An infinite triangular sheet of S, with a cell of 3.2 bohr and model ions

The sheet has two axes of 3.2 bohr at 120°, and each cell holds S at (0, 0, 0), given as two fractions of those axes and a height z in bohr. The atoms are clamped model ions, with Z = 6, r_c = 0.8 for S. They repel as point charges, and attract an electron by −Z[erf(2r/r_c + 2) + erf(2r/r_c − 2)]/2r. Electrons, N = 6 per cell, move in all of three-dimensional space with kinetic energy p²/2 and repulsion 1/r (atomic units). Bound the ground-state energy per cell, e, in the limit of large periodic supercells. Then do the same for a second geometry (triangular sheet), with N = 6. That sheet has two axes of 5.7 bohr at 120°, and each cell holds S at (0, 0, 0), given as two fractions of those axes and a height z in bohr.

Bounds are rounded outwards (lower ones down, upper ones up). Gaps, percentages and bounds on energy differences come from the printed numbers.

From below. Replace the repulsion by erf(r/s)/r with s = 1.1, which is smaller and has a positive Fourier transform. Its energy then lies above its tangent at any reference charge (Onsager). Neutralize each ion by Gaussian clouds ∝ exp(−r²/w²), with the charges 6 (w = 1.7). The electrons become independent, and a cloud of charge q adds q erf(r/√(w² + s²))/r to its ion's potential, which makes it short-ranged:

r | 0.3 | 0.7 | 1 | 2 | 3
S | 2.5 | 0.11 | −1.5 | −0.49 | −0.072

The constants per cell are −N/(s√π) = −3.077 for the electrons' self-energy, −7.682 for the clouds', and 3.004 from the leftover repulsions Σqq′ erfc(d/√(w² + w′² + s²))/d between sites at distance d. They come from these pairs, at unrounded d:

pair | d | number per cell | energy
S–S | 3.200 | 3 | 2.935
S–S | 5.543 | 3 | 0.059
S–S | 6.400 | 3 | 0.010
others | – | – | 0.0002

Neumann walls can only lower the levels, so cut space at a centred slab of thickness 10. Outside it the potential exceeds −0.00088, and electrons that find no lower level are placed at that floor. Each screened ion's potential is negative from the walls on, so adding its mirror images lowers the potential inside and makes it periodic. Those bands are certified with 308 cosine and plane waves, where a Schur complement for the others costs 0.0097, and on 324 k-points, where concavity in k costs 0.016. With both allowances they sum to at least −3.402, and the occupied ones, with all but the farthest waves' part of that complement, are:

band | parity | near k = 0 | sampled range | electrons | energy
1 | even in z | −1.412 | −1.412 to −0.673 | 2 | −2.165
2 | even in z | −0.060 | −0.673 to 0.067 | 1.74 | −0.624
3 | odd in z | −0.616 | −0.616 to 0.211 | 1.75 | −0.536
4 | even in z | 0.300 | −0.301 to 0.451 | 0.49 | −0.061
The floor takes the other 0.02 of the 6 electrons, with energy −2×10⁻⁵. The energies total −3.386. Concavity, the farthest waves and rounding take off another 0.016.

From above. Take Bloch orbitals that vanish on the walls (277 waves, periodic parts frozen around each of 81 k-points). Confining the electric field to the slab can only raise its energy (Thomson), which bounds the electrostatics by an Ewald sum over mirror images, whose cores only repel. The freezing damps exchange at separation r by no more than a factor 1 − (r/13)², and what lies beyond is negative and dropped.

trial state | kinetic | ions and Hartree ≤ | exchange ≤ | e ≤ | time
unpolarized | 5.429 | −11.603 | −2.381 | −8.55 | 7 s

The lower bound depends on the clouds as follows, each with its own s. The sums list the three constants in the order above, and gaps are relative to the trial state's exchange energy.

clouds | s | constants + bands | e ≥ | gap to −8.55, over 2.381 | time
points (w = 0) | 1.9 | −1.782 − 10.690 + 0.582 − 2.202 | −14.10 | 233% | 0.4 s
6 (w = 1.7) | 1.1 | −3.077 − 7.682 + 3.004 − 3.402 | −11.16 | 110% | 0.3 s
3.3 (w = 1.5) + 2.7 (w = 2) | 1.1 | −3.077 − 7.607 + 3.256 − 3.737 | −11.17 | 110% | 0.4 s

At fixed clouds, s trades two losses, measured here in the best trial state: the dropped repulsion erfc(r/s)/r, mirror images included, and the energy of the density's fluctuations about its mean.

s | dropped repulsion | fluctuations | constants + bands | e ≥
0.5 | 0.216 | 4.57 | −6.770 − 8.271 + 2.237 − 1.298 | −14.11
0.77 | 0.546 | 2.39 | −4.396 − 8.046 + 2.508 − 1.935 | −11.87
1.1 | 1.19 | 1.31 | −3.077 − 7.682 + 3.004 − 3.402 | −11.16
1.4 | 2.01 | 0.856 | −2.418 − 7.301 + 3.618 − 5.495 | −11.60
1.7 | 3.03 | 0.600 | −1.991 − 6.898 + 4.384 − 8.002 | −12.51

The walls can also be moved in. The spreads are the electrons' uncertified rms z.

slab | potential outside ≥ | e ≥ (Neumann) | spread | e ≤ (Dirichlet) | spread
6 | −0.12 | −11.31 | some at the floor | −8.39 | 1.05
8 | −0.012 | −11.17 | some at the floor | −8.53 | 1.12
10 | −0.00088 | −11.16 | some at the floor | −8.55 | 1.17

So −11.16 ≤ e ≤ −8.55, a gap of 0.435 per electron. Per cell it is 110% of the trial exchange energy and 31% of the upper bound's size. Narrowing the slab to 6 costs 0.15 below and 0.16 above, and there the proved floor outside, which is not sharp, limits the Fermi level. At s = 1.1 the two losses make up 45.6% and 50.2% of the gap, and the band sum's allowances 1.0%, which leaves 3.2% for the rest.

The second sheet. With s = 1.5 and the clouds 3.3 (w = 1.6) + 2.7 (w = 2.1), the pair terms include 0.151 from 3 S–S at 5.700. In a slab of 10, the floor outside is −0.0044 and the bands fill to −0.166:

band | parity | near k = 0 | sampled range | electrons | energy
1 | even in z | −0.745 | −0.745 to −0.676 | 2 | −1.402
2 | even in z | −0.070 | −0.321 to −0.070 | 1.74 | −0.473
3 | even in z | −0.070 | −0.246 to −0.070 | 0.5 | −0.106
4 | odd in z | −0.245 | −0.245 to −0.161 | 1.76 | −0.345
The energies total −2.326. Concavity, the farthest waves and rounding take off another 0.016.

trial state | kinetic | ions and Hartree ≤ | exchange ≤ | e ≤ | time
unpolarized | 3.130 | −10.861 | −1.703 | −9.43 | 7 s

clouds | s | constants + bands | e ≥ | gap to −9.43, over 1.703 | time
points (w = 0) | 2.4 | −1.410 − 8.463 + 0.015 − 2.495 | −12.36 | 172% | 0.9 s
6 (w = 1.8) | 1.5 | −2.257 − 6.874 + 0.121 − 2.249 | −11.26 | 107% | 0.9 s
3.3 (w = 1.6) + 2.7 (w = 2.1) | 1.5 | −2.257 − 6.810 + 0.151 − 2.342 | −11.26 | 107% | 0.9 s

s | dropped repulsion | fluctuations | constants + bands | e ≥
0.68 | 0.153 | 3.41 | −4.978 − 7.638 + 0.064 − 0.739 | −13.30
1 | 0.333 | 1.93 | −3.385 − 7.357 + 0.086 − 1.145 | −11.81
1.5 | 0.744 | 0.998 | −2.257 − 6.810 + 0.151 − 2.342 | −11.26
1.9 | 1.17 | 0.662 | −1.782 − 6.337 + 0.246 − 3.532 | −11.41
2.2 | 1.53 | 0.510 | −1.539 − 5.985 + 0.352 − 4.506 | −11.68

slab | potential outside ≥ | e ≥ (Neumann) | spread | e ≤ (Dirichlet) | spread
6 | −0.16 | −11.46 | 1.33 | −9.17 | 1.05
8 | −0.029 | −11.29 | 1.31 | −9.39 | 1.23
10 | −0.0044 | −11.26 | 1.29 | −9.43 | 1.29

So −11.26 ≤ e ≤ −9.43, a gap of 0.305 per electron. Per atom, the second energy minus the first lies between −2.71 and 1.73, though the upper bounds alone differ by −0.88.